Order of two Bloch levels at k = (1/2, 1/2, 0) in a body-centred orthorhombic lattice with space group I2₁2₁2₁

A particle in the infinite continuum has H = −∇² + V, with

V = 0.2 C₁ + 0.2 C₂ + 0.2 C₃
C₁ = sin x cos y
C₂ = sin y cos z
C₃ = cos x sin z

The coordinates are the phases bᵢ·r of the conventional cell's reciprocal basis, so ∇² = ∂x² + 0.75∂y² + 1.25∂z², with energies in units of ħ²b₁²/2m. Reciprocal vectors G = (h, j, l) have integer entries with h + j + l even, and |G|² = h² + 0.75j² + 1.25l².

At Bloch vector k = (1/2, 1/2, 0), sector A is even under (x, y, z) → (−x, −y + π, z). Sector B is odd under (−x, −y + π, z). Bound their lowest levels, E_A and E_B, and Δ = E_B − E_A.

Bounds are rounded outwards (lower ones down, upper ones up), and each term in a sum's upper bound is rounded up. Percentages, and bounds on Δ for this V, come from the printed numbers.

Term by term V ≥ −(0.2×1 + 0.2×1 + 0.2×1) = −0.6, and subdividing the cell proves V ≥ v = −0.301.

Sector A has symmetrized waves of kinetic energy 0.4375, 1.6875, 1.6875, …, of which ten are needed.

function | kinetic energy t | mean square
f₁ = cos(x/2 + y/2) + sin(x/2 + y/2) | 0.4375 | 1
f₂ = cos(x/2 − y/2 + z) − sin(x/2 − y/2 − z) | 1.6875 | 1
f₃ = sin(x/2 − y/2 + z) − cos(x/2 − y/2 − z) | 1.6875 | 1
f₄ = cos(x/2 − 3y/2) + sin(x/2 − 3y/2) | 1.9375 | 1
f₅ = cos(3x/2 − y/2) − sin(3x/2 − y/2) | 2.4375 | 1
f₆ = cos(x/2 + 3y/2 + z) − sin(x/2 + 3y/2 − z) | 3.1875 | 1
f₇ = sin(x/2 + 3y/2 + z) − cos(x/2 + 3y/2 − z) | 3.1875 | 1
f₈ = cos(3x/2 + y/2 + z) + sin(3x/2 + y/2 − z) | 3.6875 | 1
f₉ = sin(3x/2 + y/2 + z) + cos(3x/2 + y/2 − z) | 3.6875 | 1
f₁₀ = cos(3x/2 + 3y/2) − sin(3x/2 + 3y/2) | 3.9375 | 1

C₁f₁ = (1/4) f₁ + (1/4) f₄ − (1/4) f₅ − (1/4) f₁₀
C₂f₁ = (1/4) f₂ − (1/4) f₃ − (1/4) f₆ + (1/4) f₇
C₃f₁ = (1/4) f₂ + (1/4) f₃ − (1/4) f₈ + (1/4) f₉
Vf₁ = 0.05 f₁ + 0.1 f₂ + 0.05 f₄ − 0.05 f₅ − 0.05 f₆ + 0.05 f₇ − 0.05 f₈ + 0.05 f₉ − 0.05 f₁₀

So f₁ has energy θ = 0.4375 + 0.05 = 0.4875, and squared couplings (after normalization) w₂ = 0.1² = 0.01, w₄ = 0.05² = 0.0025, w₅ = 0.05² = 0.0025, w₆ = 0.05² = 0.0025, w₇ = 0.05² = 0.0025, w₈ = 0.05² = 0.0025, w₉ = 0.05² = 0.0025 and w₁₀ = 0.05² = 0.0025. W = V − v is nonnegative with mean 0.351 in f₁, so Cauchy–Schwarz gives W ≥ |Wf₁⟩⟨Wf₁|/⟨f₁, Wf₁⟩ (Aronszajn). This rank-one term lifts the lowest level of −∇² + v from 0.1365 to at least E, for any E between that and the next level, 1.3865, at which Σ w/(t + v − E) ≤ 0.351²/(E − 0.1365) − 0.351. At E = 0.469 the left side is 0.01/0.9175 + 0.0025/1.1675 + 0.0025/1.6675 + 0.005/2.4175 + 0.005/2.9175 + 0.0025/3.1675 ≤ 0.0109 + 0.0022 + 0.0015 + 0.0021 + 0.0018 + 0.0008 = 0.0193 and the right is at least 0.0195, so E_A ≥ 0.469. V averages −0.05 in f₂, so f₁ + u f₂ has energy (0.4875 + 0.2 u + 1.6375 u²)/(1 + u²), and u = −0.086 gives E_A ≤ 0.479.

Sector B starts at t = 0.4375, 1.6875, 1.6875, …, of which ten are needed.

function | t | mean square
g₁ = cos(x/2 + y/2) − sin(x/2 + y/2) | 0.4375 | 1
g₂ = cos(x/2 − y/2 + z) + sin(x/2 − y/2 − z) | 1.6875 | 1
g₃ = sin(x/2 − y/2 + z) + cos(x/2 − y/2 − z) | 1.6875 | 1
g₄ = cos(x/2 − 3y/2) − sin(x/2 − 3y/2) | 1.9375 | 1
g₅ = cos(3x/2 − y/2) + sin(3x/2 − y/2) | 2.4375 | 1
g₆ = cos(x/2 + 3y/2 + z) + sin(x/2 + 3y/2 − z) | 3.1875 | 1
g₇ = sin(x/2 + 3y/2 + z) + cos(x/2 + 3y/2 − z) | 3.1875 | 1
g₈ = cos(3x/2 + y/2 + z) − sin(3x/2 + y/2 − z) | 3.6875 | 1
g₉ = sin(3x/2 + y/2 + z) − cos(3x/2 + y/2 − z) | 3.6875 | 1
g₁₀ = cos(3x/2 + 3y/2) + sin(3x/2 + 3y/2) | 3.9375 | 1

C₁g₁ = −(1/4) g₁ − (1/4) g₄ + (1/4) g₅ + (1/4) g₁₀
C₂g₁ = −(1/4) g₂ − (1/4) g₃ + (1/4) g₆ + (1/4) g₇
C₃g₁ = −(1/4) g₂ + (1/4) g₃ + (1/4) g₈ + (1/4) g₉
Vg₁ = −0.05 g₁ − 0.1 g₂ − 0.05 g₄ + 0.05 g₅ + 0.05 g₆ + 0.05 g₇ + 0.05 g₈ + 0.05 g₉ + 0.05 g₁₀

Here θ = 0.4375 − 0.05 = 0.3875, and w₂ = 0.1² = 0.01, w₄ = 0.05² = 0.0025, w₅ = 0.05² = 0.0025, w₆ = 0.05² = 0.0025, w₇ = 0.05² = 0.0025, w₈ = 0.05² = 0.0025, w₉ = 0.05² = 0.0025 and w₁₀ = 0.05² = 0.0025. Now W has mean 0.251, and E = 0.37 lies between 0.1365 and 1.3865. The sum is 0.01/1.0165 + 0.0025/1.2665 + 0.0025/1.7665 + 0.005/2.5165 + 0.005/3.0165 + 0.0025/3.2665 ≤ 0.0099 + 0.0020 + 0.0015 + 0.0020 + 0.0017 + 0.0008 = 0.0179, against 0.251²/0.2335 − 0.251 ≥ 0.0188, so E_B ≥ 0.37. V averages 0.05 in g₂, so g₁ + u g₂ has energy (0.3875 − 0.2 u + 1.7375 u²)/(1 + u²), and u = 0.074 gives E_B ≤ 0.381.

So far −0.109 ≤ Δ ≤ −0.088, which already puts B lower. Now let P project on a sector's n functions of least kinetic energy, listed above or not. Ritz's upper bound ignores the rest. Schur's lower bound keeps the couplings to them, but lowers V to −0.301 among them. Aronszajn's lowers W = V + 0.301 ≥ 0 to WP(PWP)⁻¹PW, and also bounds the second level, which Temple's inequality needs.

sector | n | Ritz (upper) | Schur | Aronszajn | Temple | (upper − best lower)/splitting | time
A | 1 | 0.488 | 0.468 | 0.469 | 0.456 | 19% | 4 ms
A | 3 | 0.4789 | 0.4703 | 0.4706 | 0.4630 | 8.5% | 4 ms
A | 7 | 0.4738 | 0.4714 | 0.4714 | 0.4675 | 2.4% | 4 ms
A | 17 | 0.471656 | 0.471642 | 0.471642 | 0.471578 | 0.014% | 5 ms
A | 38 | 0.47164298 | 0.47164286 | 0.47164287 | 0.47164197 | 0.00011% | 7 ms
B | 1 | 0.388 | 0.369 | 0.371 | 0.359 | 17% | 4 ms
B | 3 | 0.3802 | 0.3725 | 0.3727 | 0.3659 | 7.6% | 4 ms
B | 7 | 0.3758 | 0.3732 | 0.3732 | 0.3698 | 2.6% | 4 ms
B | 17 | 0.3734389 | 0.3734288 | 0.3734289 | 0.3733863 | 0.010% | 5 ms
B | 38 | 0.37342933 | 0.37342920 | 0.37342920 | 0.37342833 | 0.00013% | 6 ms

Hence −0.09821378 ≤ Δ ≤ −0.09821354, and B is lower. Among all the levels at this k (uncertified), E_A is band 2 and E_B is band 1.

First-order perturbation theory gives Δ = −0.1. Second order gives 0.4875 − 0.01/1.25 − 0.0025/1.5 − 0.0025/2 − 0.005/2.75 − 0.005/3.25 − 0.0025/3.5 ≈ 0.4725124 for A, which is provably too high, by about 0.89% of |Δ|. For B it gives 0.3875 − 0.01/1.25 − 0.0025/1.5 − 0.0025/2 − 0.005/2.75 − 0.005/3.25 − 0.0025/3.5 ≈ 0.3725124, which is provably too low, by about 0.93% of |Δ|.

With λV in place of V, second order predicts Δ ≈ −0.1 λ.

λ | predicted | certified Δ
−1 | 0.100 | [0.0982, 0.0983]
0.25 | −0.0250 | [−0.0250, −0.0249]
0.5 | −0.0500 | [−0.0498, −0.0497]
1 | −0.100 | [−0.0983, −0.0982]
2 | −0.200 | [−0.187, −0.186]
4 | −0.400 | [−0.311, −0.310]